A ladder of bounds on the lowest ¹A₁g, ³E₁u and ¹E₁u levels of two electrons on six charges 2/3 (regular hexagon, R = 2.5 bohr)

Two electrons move in the continuum around fixed point charges: X(1), X(2), X(3), X(4), X(5) and X(6) go round a regular hexagon of side R, where R = 2.5. In atomic units Ĥ = h₁ + h₂ + 1/r₁₂, with h = −∇²/2 − (2/3)/r_X(1) − (2/3)/r_X(2) − (2/3)/r_X(3) − (2/3)/r_X(4) − (2/3)/r_X(5) − (2/3)/r_X(6). Energies omit the Coulomb energy among the centres, 6·(4/9)/2.5 + 6·(4/9)/4.33 + 3·(4/9)/5 ≈ 1.949. The point group is D6h, with X(1) at (2.50, 0, 0) and the others placed by symmetry. In each of the sectors ¹A₁g (totally symmetric), ³E₁u (transforming like x) and ¹E₁u, the levels are E₀ ≤ E₁ ≤ …, with each multiplet counted once. Enclose E₀.

Bounds are rounded outwards (lower ones and ρ down, upper ones up). Percentage gaps come from the printed numbers.

The simplest bound unites the centres. With the hydrogen-like g_A = −∇²/2 − 4/r_A, h = (1/6)g_X(1) + (1/6)g_X(2) + (1/6)g_X(3) + (1/6)g_X(4) + (1/6)g_X(5) + (1/6)g_X(6), so dropping the repulsion and filling each g's shells gives at least −16 for singlets (1s²) and −10 for triplets (1s 2s). The states of h below −0.427 are counted by the eigenvalues above 1 of its Birman–Schwinger kernel. Expanding that in 1224 Sturmians, with a bound on the rest, shows that eigenvalue number 24 is at most 0.964, so there are only 23: 4×a₁g + 3×e₁u + 2×e₂g + 3×a₂u + e₁g + b₁u + b₂u + e₂u. Gaussian orbitals |i⟩ approximate those, and e₁g + a₁g + b₁u + e₁u + b₂u more allow for correlation. Bounds on their residuals prove h ≥ Σ eᵢ|i⟩⟨i| − 0.427(1 − P), where P projects on all 30. These are the main ones used below, with their radius about the centre of charge and their e:

orbital | √⟨r²⟩ | e
1a₁g | 2.40 | −1.3654
1e₁u | 2.83 | −1.1687
1e₂g | 3.29 | −0.8950
2a₁g | 3.7 | −0.7719
3a₁g | 4.3 | −0.6441
2e₁u | 5.2 | −0.5947

¹A₁g has 5·6/2 (a₁g⊗a₁g) + 4·5/2 (e₁u⊗e₁u) + 2·3/2 (e₂g⊗e₂g) + 3·4/2 (a₂u⊗a₂u) + 2·3/2 (e₁g⊗e₁g) + 2·3/2 (b₁u⊗b₁u) + 2·3/2 (b₂u⊗b₂u) + 1·2/2 (e₂u⊗e₂u) = 44 configurations. ³E₁u has 5·4 (a₁g⊗e₁u) + 4·2 (e₁u⊗e₂g) + 2·2 (e₂g⊗b₁u) + 2·2 (e₂g⊗b₂u) + 3·2 (a₂u⊗e₁g) + 2·1 (e₁g⊗e₂u) = 44 configurations. ¹E₁u has 5·4 (a₁g⊗e₁u) + 4·2 (e₁u⊗e₂g) + 2·2 (e₂g⊗b₁u) + 2·2 (e₂g⊗b₂u) + 3·2 (a₂u⊗e₁g) + 2·1 (e₁g⊗e₂u) = 44 configurations. Without repulsion a configuration has its bare energy, the sum of its e. A state with an electron outside P is only known to lie above −1.3654 − 0.427 = −1.7924, a ceiling on every bound from these orbitals. Bazley's projection restores part of the repulsion: by Cauchy–Schwarz, 1/r₁₂ is at least the operator that is (Q r₁₂ Q)⁻¹ on a set Q of configurations and 0 elsewhere, so that replacement lowers every level.

Alone in Q, a configuration is lifted by 1/⟨r₁₂⟩, which is less than its true ⟨1/r₁₂⟩, while the others stay at their bare energies. The lowest few are:

sector | configuration | bare | ⟨r₁₂⟩ | bare + 1/⟨r₁₂⟩ | ⟨1/r₁₂⟩
¹A₁g | (1a₁g)² | −1.3654 − 1.3654 = −2.7308 | 3.133 | −2.41 | 0.409
¹A₁g | (1e₁u)² | −1.1687 − 1.1687 = −2.3374 | 3.567 | −2.06 | 0.415
¹A₁g | 1a₁g 2a₁g | −1.3654 − 0.7719 = −2.1373 | 3.898 | −1.88 | 0.371
¹A₁g | 1a₁g 3a₁g | −1.3654 − 0.6441 = −2.0095 | 4.649 | −1.79 | 0.264
³E₁u | 1a₁g 1e₁u | −1.3654 − 1.1687 = −2.5341 | 4.119 | −2.29 | 0.272
³E₁u | 1e₁u 1e₂g | −1.1687 − 0.8950 = −2.0637 | 4.038 | −1.82 | 0.296
³E₁u | 1a₁g 2e₁u | −1.3654 − 0.5947 = −1.9601 | 5.396 | −1.77 | 0.220
³E₁u | 1e₁u 2a₁g | −1.1687 − 0.7719 = −1.9406 | 4.470 | −1.72 | 0.279
¹E₁u | 1a₁g 1e₁u | −1.3654 − 1.1687 = −2.5341 | 2.744 | −2.17 | 0.475
¹E₁u | 1e₁u 1e₂g | −1.1687 − 0.8950 = −2.0637 | 3.958 | −1.81 | 0.364
¹E₁u | 1a₁g 2e₁u | −1.3654 − 0.5947 = −1.9601 | 5.356 | −1.77 | 0.247
¹E₁u | 1e₁u 2a₁g | −1.1687 − 0.7719 = −1.9406 | 4.018 | −1.69 | 0.325

With Q made of all configurations of the lowest orbitals (36 s in all), each sector's first two levels are bounded as follows:

orbitals | size of Q in ¹A₁g | E₀ ≥ | E₁ ≥ | size of Q in ³E₁u | E₀ ≥ | E₁ ≥ | size of Q in ¹E₁u | E₀ ≥ | E₁ ≥
1 | 1 | −2.4117 | −2.3374 | 0 | −2.5341 | −2.0637 | 0 | −2.5341 | −2.0637
3 | 2 | −2.4063 | −2.1373 | 1 | −2.2914 | −2.0637 | 1 | −2.1697 | −2.0637
5 | 3 | −2.4058 | −2.1373 | 2 | −2.2881 | −1.9601 | 2 | −2.1623 | −1.9601
6 | 4 | −2.4046 | −2.1373 | 2 | −2.2881 | −1.9601 | 2 | −2.1623 | −1.9601
9 | 7 | −2.3976 | −2.0095 | 4 | −2.2827 | −1.9601 | 4 | −2.1607 | −1.9601
13 | 13 | −2.3965 | −1.9875 | 10 | −2.2807 | −1.8204 | 10 | −2.1546 | −1.8204
23 | 29 | −2.3951 | −1.9851 | 26 | −2.2798 | −1.7953 | 26 | −2.1535 | ceiling
26 | 36 | −2.3941 | −1.9836 | 33 | −2.2795 | −1.7952 | 33 | −2.1520 | ceiling
30 | 44 | −2.3936 | −1.9789 | 44 | −2.2781 | ceiling | 44 | −2.1482 | ceiling

For a normalized ψ of K symmetrized correlated Gaussians, λ = ⟨Ĥ⟩ is an upper bound and r = (Ĥ − λ)ψ is the residual. If λ < ρ ≤ E₁, then (Ĥ − E₀)(Ĥ − ρ) ≥ 0, which gives Temple's E₀ ≥ λ − ‖r‖²/(ρ − λ). Even with half its kinetic energy, h is certified to stay above −1.65. So with T the electrons' kinetic energy and any s > 0, Ĥ + c ≥ (T + s)/2 for c = 3.3 + s/2. Dividing the product by Ĥ + c discounts the residual's short wavelengths, and gives the weighted bound E₀ ≥ λ − μ(ρ + c)/(ρ − λ) for a certified μ ≥ 2⟨r|(T + s)⁻¹|r⟩. Both norms are rounded up far enough to cover the rounding of λ.

¹A₁g has ρ = −1.979, s = 0.5 and c = 3.55:

K | λ | ‖r‖² | μ | Temple's bound | weighted bound | seconds
1 | −2.352 | 0.223 | 0.0797 | −2.950 | −2.688 | 0.1
2 | −2.373 | 0.157 | 0.0328 | −2.772 | −2.504 | 0.2
4 | −2.3823 | 0.120 | 0.0137 | −2.680 | −2.4357 | 0.5
8 | −2.3874 | 0.0599 | 0.00316 | −2.535 | −2.3996 | 1.4
16 | −2.38850 | 0.0317 | 0.000526 | −2.4660 | −2.39052 | 3.1
32 | −2.388662 | 0.0166 | 8.61×10⁻⁵ | −2.4292 | −2.388993 | 11
64 | −2.3886907 | 0.00580 | 6.96×10⁻⁶ | −2.4029 | −2.3887174 | 45

In the last row ρ − λ = 0.4096907, so the weighted bound subtracts 6.96×10⁻⁶·1.571/0.4096907 ≤ 0.0000267.

³E₁u has ρ = −1.793, s = 0.5 and c = 3.55:

K | λ | ‖r‖² | μ | Temple's bound | weighted bound | seconds
1 | −2.223 | 0.240 | 0.0975 | −2.782 | −2.622 | 0.2
2 | −2.257 | 0.189 | 0.0374 | −2.665 | −2.399 | 0.3
4 | −2.2706 | 0.122 | 0.0117 | −2.527 | −2.3137 | 0.7
8 | −2.2738 | 0.0787 | 0.00463 | −2.438 | −2.2908 | 1.6
16 | −2.27549 | 0.0502 | 0.00108 | −2.380 | −2.27943 | 4.5
32 | −2.275851 | 0.0215 | 0.000168 | −2.3204 | −2.276463 | 16
64 | −2.2759079 | 0.00791 | 1.93×10⁻⁵ | −2.2923 | −2.2759782 | 54

In the last row ρ − λ = 0.4829079, so the weighted bound subtracts 1.93×10⁻⁵·1.757/0.4829079 ≤ 0.0000703.

¹E₁u has ρ = −1.793, s = 0.5 and c = 3.55:

K | λ | ‖r‖² | μ | Temple's bound | weighted bound | seconds
1 | −2.072 | 0.248 | 0.122 | −2.961 | −2.841 | 0.2
2 | −2.112 | 0.201 | 0.0533 | −2.743 | −2.406 | 0.3
4 | −2.123 | 0.156 | 0.0291 | −2.596 | −2.278 | 0.7
8 | −2.1357 | 0.0958 | 0.00735 | −2.416 | −2.1734 | 1.6
16 | −2.13819 | 0.0520 | 0.00178 | −2.289 | −2.14726 | 4.1
32 | −2.13881 | 0.0237 | 0.000321 | −2.2074 | −2.14045 | 14
64 | −2.138920 | 0.0121 | 4.65×10⁻⁵ | −2.1739 | −2.139157 | 48

In the last row ρ − λ = 0.345920, so the weighted bound subtracts 4.65×10⁻⁵·1.757/0.345920 ≤ 0.000237.

Here are the lower bounds together. In brackets is each one's gap to the best upper bound, relative to the ionization energy (the ion's ground energy, from a separate trial function, less this level's upper bound: −1.365 + 2.388 = 1.023 for ¹A₁g, −1.365 + 2.275 = 0.910 for ³E₁u, −1.365 + 2.138 = 0.773 for ¹E₁u).

method | ¹A₁g | ³E₁u | ¹E₁u
united centres | −16 (1331%) | −10 (849%) | −16 (1793%)
bare | −2.7308 (33%) | −2.5341 (28%) | −2.5341 (51%)
Bazley, one configuration | −2.4117 (2.2%) | −2.2914 (1.7%) | −2.1697 (4.0%)
Bazley, 30 orbitals | −2.3936 (0.48%) | −2.2781 (0.24%) | −2.1482 (1.2%)
Temple | −2.4029 (1.4%) | −2.2923 (1.8%) | −2.1739 (4.5%)
weighted | −2.3887174 (0.0026%) | −2.2759782 (0.0077%) | −2.139157 (0.031%)
E₀ ∈ | [−2.3887174, −2.3886907] | [−2.2759782, −2.2759079] | [−2.139157, −2.138920]

³E₁u − ¹A₁g is in [0.1127125, 0.1128095], and the first row whose bound on ³E₁u proves that order is "Bazley, one configuration". ¹E₁u − ¹A₁g is in [0.2495337, 0.2497974], and the first row whose bound on ¹E₁u proves that order is "Bazley, one configuration". Adding at least 1.949 for the centres puts ¹A₁g above −0.440, at least 0.004 above separated centres with one 1s electron on a charge 2/3 and one 1s electron on another charge 2/3 (−2/9 − 2/9 = −4/9). Adding at least 1.949 for the centres puts ³E₁u above −0.327, at least 0.117 above separated centres with one 1s electron on a charge 2/3 and one 1s electron on another charge 2/3. The lowest triplet is ³E₁u, as the same methods give ³A₂g ≥ −2.0596, ³E₂g ≥ −1.9898, ³A₂u ≥ −1.9669 and at least −1.8871 in every other sector. The last trial functions have these means, which are not bounds (Σ runs over the electrons, and equivalent centres are averaged):

state | kinetic energy | r₁₂ | 1/r₁₂ | Σ1/r_X(1)
¹A₁g | 0.555 | 3.97 | 0.294 | 0.809
³E₁u | 0.707 | 4.48 | 0.245 | 0.807
¹E₁u | 0.683 | 3.61 | 0.333 | 0.789